The best order of 5 unequal screened charges in a linear harmonic trap

5 classical particles move on the x axis: 1 of kind A (charge q = 1, trap energy 0.5x² − 0.2x), 2 of kind B (charge q = 4, trap energy 2x²), 1 of kind C (charge q = 4, trap energy 2x² − 2x) and 1 of kind D (charge q = 4, trap energy 2x² − 0.4x). A pair at distance r adds qq′ exp(−r)/r. Find the order in the ground state, and enclose its energy E₀.

Bounds, including the cost of other orders, are rounded outwards (lower ones down, upper ones up), and the closest rival's energy down and its slack up. Percentages come from the printed bounds.

In a fixed order each pair energy is convex in x′ − x, so it lies above its tangent at trial positions, a constant force qq′ e⁻ʳ(1 + r)/r². The particles then decouple. With G the net force on one from the others and the linear term, minimizing kx²/2 − Gx, where k = q, gives E ≥ E_trial − Σ (kx − G)²/(2k) for that whole order. Take BBDCA at −1.86, −0.6, 0.57, 1.81, 2.9. For each later particle, a row gives the distance, the pair energy and the force on that particle.
B₁ | 1.26, 3.60196, 6.461 | 2.43, 0.57967, 0.818 | 3.67, 0.11107, 0.141 | 4.76, 0.0072, 0.009
B₂ | 1.17, 4.24433, 7.872 | 2.41, 0.59628, 0.844 | 3.5, 0.03451, 0.044
D₃ | 1.24, 3.73399, 6.745 | 2.33, 0.16703, 0.239
C₄ | 1.09, 1.23382, 2.366
particle | G | kx | slack
B₁ | −7.429 | −7.44 | 1.5×10⁻⁵
B₂ | −2.299 | −2.4 | 0.0013
D₃ | 2.106 | 2.28 | 0.0038
C₄ | 7.364 | 7.24 | 0.0019
A₅ | 2.858 | 2.9 | 0.00088
The rows' pair energies sum to 4.2999 + 4.87512 + 3.90102 + 1.23382, and the trap adds 14.61820. The minimum for BBDCA is therefore in [28.9201, 28.9281].

trial for BBDCA | lower | upper | gap/E₀
equal spacing 1.2 from −1.8, matched to the equilibrium | 27.8 | 29.1 | 4.5%
equilibrium rounded to 0.1 | 28.51 | 28.98 | 1.6%
equilibrium rounded to 0.01 | 28.9201 | 28.9281 | 0.028%
equilibrium rounded to 0.001 | 28.927420 | 28.927469 | 0.00017%

The closest rival, ABBDC, taken at −2.56, −1.49, −0.29, 0.88, 2.19, has the unbalanced forces −0.04, 0.041, 0.155, −0.114, −0.042, so it can't go below its energy less its slack, 29.151 − 0.006 = 29.145. Certifying all 60 orders at their equilibria, in interval arithmetic, took 0.09 s. The table has the lowest 14 and the highest two.
rank | order | spacings | E, at least
1 | BBDCA | 1.26, 1.17, 1.25, 1.08 | 28.927463
2 | ABBDC | 1.08, 1.20, 1.16, 1.31 | 29.151
3 | BBDAC | 1.26, 1.16, 0.83, 0.89 | 29.386
4 | BDBCA | 1.26, 1.15, 1.25, 1.08 | 29.390
5 | ABDBC | 1.08, 1.20, 1.15, 1.31 | 29.613
6 | BBADC | 1.25, 0.79, 0.78, 1.29 | 29.790
7 | BABDC | 0.86, 0.80, 1.15, 1.30 | 29.838
8 | BDBAC | 1.26, 1.14, 0.83, 0.89 | 29.845
9 | DBBCA | 1.24, 1.15, 1.25, 1.08 | 29.891
10 | ADBBC | 1.08, 1.18, 1.15, 1.31 | 30.09
11 | BADBC | 0.86, 0.81, 1.14, 1.31 | 30.29
12 | DBBAC | 1.24, 1.14, 0.83, 0.89 | 30.34
13 | BDABC | 1.25, 0.78, 0.77, 1.30 | 30.41
14 | BBCDA | 1.26, 1.18, 1.17, 1.10 | 30.85
59 | CADBB | 0.80, 0.76, 1.09, 1.22 | 38.27
60 | CDABB | 1.17, 0.74, 0.74, 1.21 | 38.35
The first equilibrium's energy is at most 28.927464. So 28.927463 ≤ E₀ ≤ 28.927464, and the ground state is BBDCA. Any other order costs at least 0.22 more, about 0.76% of E₀.